Temple and Schur bounds for V₃Cr as a three-armed star

Sites 1, 2, 3 are V⁴⁺ (s = 1/2); site 4 is Cr³⁺ (s = 3/2). H = Σ J Sᵢ·Sⱼ over 3 bonds (model values, cm⁻¹):
J = 50 on 1–2
J = 40 on 1–3
J = 30 on 1–4
Bound E(S), the lowest energy of total spin S, and find the ground state's spin.

Bounds are rounded outwards (lower ones down, upper ones up), and the terms of Schur's sum are rounded up. Errors and differences come from the printed numbers.

With S(…) summing spins, H is H₀ = 30 S₁·S(2,3,4) plus V = 20 S₁·S₂ + 10 S₁·S₃. If S(2,4) and S(2,3,4) have spins a and b, H₀ has Kambe's levels ε = −15 b(b+1) + 15 S(S+1) − 11.25. Piece by piece,
  10 S₁·S(2,3) ≥ −10×(1/2)×(1 + 1) = −10
  10 S₁·S₂ ≥ −10×(1/2)×(1/2 + 1) = −7.5
Pairs in several pieces get their full J: 2×10 = 20 on 1–2. So V ≥ −10 − 7.5 = −17.5.

By Weyl, a sector's nth level is at least its nth ε − 17.5; ρ is this bound for n = 2. Its first Kambe state has ⟨H⟩ = η ≥ E, where each bond of V adds J × projection factors × the dot product of the groups it joins. V's squared elements w to other states follow from 6j symbols, and only nonzero ones are listed. Temple gives E ≥ η − Σw/(ρ − η) if η < ρ. The Schur complement gives E ≥ L if L < ρ and Σ w/(ε − 17.5 − L) ≤ η − L.

S = 2, 3 multiplets: (a, b) = (2, 5/2) at ε = −52.5, (1, 3/2) at 22.5, (2, 3/2) at 22.5.
  η = −52.5 + 20×(1/5)×(−7/4) + 10×(1/5)×(−7/4) = −63, and ρ = 5.
  To (1, 3/2) at 22.5: w = 20²×9/40 = 90
  To (2, 3/2) at 22.5: w = (20 − 4×10)²×3/200 = 6
  Temple: E ≥ −63 − 96/68 ≥ −64.42.
  Schur: L = −64.39 works, as 90/69.39 + 6/69.39 ≤ 1.298 + 0.087 = 1.385 ≤ 1.39.

S = 1, 3 multiplets: (a, b) = (1, 3/2) at ε = −37.5, (2, 3/2) at −37.5, (1, 1/2) at 7.5.
  η = −37.5 + 20×(−1/6)×(−5/4) + 10×(1/3)×(−5/4) = −37.5. The lowest ε is degenerate, so Weyl's E ≥ −55 stands.

S = 0, 1 multiplet: (a, b) = (1, 1/2) at ε = −22.5.
  η = −22.5 + 20×(−1/3)×(−3/4) + 10×(−1/3)×(−3/4) = −15, which is E.

Diagonalization certifies −64.096 ≤ E(2) ≤ −64.095. Errors from that upper end, relative to η − E ≈ −63 + 64.095 = 1.095, with Schur and Ritz keeping the lowest Kambe states exactly:
  Weyl: ≥ −70 (539%)
  Temple: ≥ −64.42 (30%)
  1 state: ≥ −64.39 (27%), ≤ −63 (100%)
Second-order perturbation theory, −63 − 90/75 − 6/75 ≈ −64.28, is too low by 17% of η − E.

For other spins Weyl gives E(3) ≥ 20 from (2, 5/2). So S = 2 is lowest, by between −55 + 64.095 = 9.095 and −37.5 + 64.096 = 26.596 cm⁻¹.